Closed-form bounds for a benzenoid C₃₀H₁₈ hydrocarbon of seven rings in the Hubbard model

The molecule is C₃₀H₁₈, with the SMILES c1ccc2cc3c(cc2c1)c1cc2ccccc2cc1c1c2ccccc2ccc31. Its 30 carbons, numbered in that order, have one π orbital each, and the 36 bonds are 1–2–…–10, 11–12–…–30, 1–10, 4–9, 6–30, 7–11, 11–20, 13–18, 21–30 and 22–27. The Hamiltonian is H = −t Σ hᵢⱼ + U Σ nᵢ↑nᵢ↓, where hᵢⱼ = Σσ (c†ᵢσ cⱼσ + h.c.) hops along a bond. Here t = 1 and U = 2, so energies are in units of t.

We bracket E₀, the lowest energy of this finite lattice model with 30 π electrons, from the bond graph and its spectrum. Working figures are rounded, while bounds come from interval arithmetic.

Bounds are rounded outwards (lower ones down, upper ones up), and working figures to the nearest. Gaps and percentages come from the printed bounds.

The graph is bipartite, with the 15 atoms 1, 3, 5, 7, 9, 12, 14, 16, 18, 20, 22, 24, 26, 28 and 30 on one sublattice and 15 on the other, so by Lieb's theorem the ground state has spin 0. Its adjacency matrix A has no zero eigenvalues, and the eigenvalues are ±x, where y = x² solves y¹⁵ − 36y¹⁴ + 576y¹³ − … − 841 = 0. So x = 2.6071, 2.2959, 2.2764, 1.9756, 1.6893, 1.6046, 1.3968, 1.2965, 1.2647, 1.1437, 1.0672, 0.8693, 0.7249, 0.5207 and 0.4333. Dropping the repulsion gives E₀ ≥ −2Σx ≥ −42.332.

Langer and Mattis's bound splits H − 15 by spin, into two copies of Tσ + 0.5Σsᵢ(nᵢσ − ½), where Tσ is one spin's hopping and sᵢ = 2nᵢ,−σ − 1 = ±1 is conserved. With s the diagonal matrix of those signs, each is at least −½tr√(A² + 0.25 − 0.5(As + sA)). Changing sign on one sublattice reverses only the last term, so by concavity it can be dropped:
E₀ ≥ 15 − tr√(A² + 0.25) ≈ 15 − 2(2.6546 + 2.3497 + 2.3307 + 2.0379 + 1.7617 + 1.6807 + 1.4836 + 1.3896 + 1.3600 + 1.2482 + 1.1785 + 1.0028 + 0.8806 + 0.7219 + 0.6616) = −30.4842, and the certified bound is E₀ ≥ −30.485.

Counting closed walks avoids the eigenvalues. From tr A² = 72, Jensen's inequality gives E₀ ≥ 15 − 30√(12/5 + 0.25) ≥ −33.837. The graph has 36 bonds, 54 two-bond paths, 82 three-bond paths, 12 three-armed stars and seven 6-cycles, so tr A⁴ = 2×36 + 4×54 = 288 and tr A⁶ = 2×36 + 12×54 + 6×82 + 12×12 + 12×7 = 1440. The Gauss rule with these moments of y = x² has nodes at the roots of 2y² − 13y + 12, 1.114 and 5.386, with weights 20.969 and 9.031. It can only overestimate √(y + 0.25), whose fourth derivative is negative, so E₀ ≥ −30.930, which recovers 87% of the 3.352 that Jensen lost.

From above, the free determinant has double occupancy 1/4 on each atom, so E₀ ≤ 15 − 2Σx ≤ −27.331.

The free determinant Φ can also be mixed with Σ(nᵢ↑ − ½)(nᵢ↓ − ½)Φ. Φ's bond orders pᵢⱼ = (sign A)ᵢⱼ run from 0.420 on 7–11 to 0.740 on 28–29. Before rounding, they have Σp⁴ = 5.0355 over all pairs and Σp³ = 7.8156 over bonds. By Wick's theorem the new state has norm² v = (30 + 2×5.0355)/16 = 2.5044, and lies (42.3320 + 2×7.8156)/(4v) = 5.7861 above Φ. This two-state mixture has about −27.3320 + 2.89305 − √(2.89305² + 4v), and gives E₀ ≤ −28.726.

With the two-state mixture, −30.485 ≤ E₀ ≤ −28.726, a gap of 6.1% of that state's binding energy from separate atoms. Redoing the closed-form constructions at other U gives:

U | E₀ ≥ | ≤ free determinant | ≤ two-state mixture | gap to the best of these
0.25 | −40.511 | −40.456 | −40.483 | 0.069%
0.5 | −38.797 | −38.581 | −38.688 | 0.28%
1 | −35.673 | −34.831 | −35.236 | 1.2%
3 | −26.408 | −19.831 | −22.498 | 17%
4 | −23.156 | −12.331 | −16.398 | 41%